Random isotopes in a harmonic diamond lattice: the zero-point energy

Atoms of mass 1 on an infinite diamond lattice move in three dimensions. A spring along the unit vector d costs ½K(d·(x_i − x_j))², with K = 4 to first neighbours (2 springs per atom) and K = 1 to second neighbours (6 springs per atom). Independently, with probability 1/4, each atom has its mass multiplied by 3.
Bound the quantum ground-state energy per atom, e, with ħ = 1.

Bounds and ranges, including those in percent, are rounded outwards (lower ends down, upper ends up). Gaps and other percentages come from the printed bounds.

Let ξ = 1 or 1/3 be the factor on an atom's inverse mass, so that ξ_k = ⟨ξᵏ⟩ = 5/6, 7/9, 41/54, 61/81. With D the force-constant matrix in mass-weighted coordinates, e = ½ tr √D per atom. This is 4.35298 to 4.35410 if every ξ = 1, and 2.51319 to 2.51384 if every ξ = 1/3. It is jointly concave in the ξ's and, as a trace norm, jointly convex in their square roots. By Jensen's inequality, the uniform crystal with ξ = 5/6 gives e ≤ 3.9748, and that with ξ = 0.7998 ≤ ⟨√ξ⟩² gives e ≥ 3.8929. The latter is also the energy of two pure domains, up to rounding, and in that form e ≥ 3/4 × 4.35298 + 1/4 × 2.51319 ≥ 3.8930.

At most μ₀ = 3 modes per atom can have ω > 0. The moments μ_k = tr Dᵏ per atom are sums over closed walks on the atoms. Staying has the matrix weight Σ K ddᵀ/m, and stepping along a spring −K ddᵀ/m. Using one atom j times brings a factor ξ_j:
μ₁ = 28ξ₁ = 70/3
μ₂ = (784/3)ξ₂ + 76ξ₁² = 6913/27
μ₃ = (21952/9)ξ₃ + 2128ξ₁ξ₂ − 122ξ₁³ = 3072079/972
μ₄ = (614656/27)ξ₄ + (238336/9)ξ₁ξ₃ + (128492/9)ξ₂² − 2776ξ₁²ξ₂ + (539/3)ξ₁⁴ ≈ 41123.38

Now 2e sums ω over the modes, and μ_k sums ω²ᵏ. By Hölder's inequality, e ≤ ½√(μ₀μ₁) ≤ 4.1834 and e ≥ ½√(μ₁³/μ₂) ≥ 3.5219. Polynomials that are nonnegative for ω ≥ 0 and have no odd power beyond ω, summed over the modes, do better:
(ω − 1.5)²(ω − 3.5)²(ω² + 10ω + 30.25) = ω⁶ − 34.25ω⁴ + 576.4375ω² − 1312.5ω + 833.765625 ≥ 0, so 2625e ≤ 833.765625μ₀ + 576.4375μ₁ − 34.25μ₂ + μ₃, or e ≤ 3.9402.
ω(ω − 3)⁴(ω³ + 12ω² + 52.2ω + 86.4) = ω⁸ − 37.8ω⁶ + 567ω⁴ − 5103ω² + 6998.4ω ≥ 0, so 13996.8e ≥ 5103μ₁ − 567μ₂ + 37.8μ₃ − μ₄, or e ≥ 3.7325.

Such polynomials with n double roots need the moments up to μ_2n, and the best roots are Gauss nodes. The moments are exact, from an expansion in the fluctuations of ξ with the listed number of terms.
n | μ_2n/μ_(2n−1) | terms | e ≥ | e ≤ | gap/upper bound | seconds from n − 1 to n
2 | 13.0 | 13504 | 3.786 | 3.936 | 3.8% | 0.06
3 | 13.7 | 208060 | 3.858 | 3.910 | 1.3% | 1
4 | 14.1 | 2968116 | 3.8815 | 3.9035 | 0.56% | 16
The moments haven't caught up with the lower bound from uniform crystals, and 3.8930 ≤ e ≤ 3.9035.

The random mixture lies at most 0.27% above two pure domains. At other probabilities, with n = 3 or the domains for the lower bound:
probability | μ₁ | μ₂ | e ≥ | e ≤ | excess over domains
0.1 | 392/15 | 304.31 | 4.1690 (domains) | 4.1811 | at most 0.30%
0.5 | 56/3 | 4832/27 | 3.4330 (domains) | 3.4545 | at most 0.63%
0.75 | 14 | 955/9 | 2.9731 (domains) | 2.9934 | at most 0.69%
0.9 | 11.2 | 4832/75 | 2.6971 (domains) | 2.7106 | at most 0.50%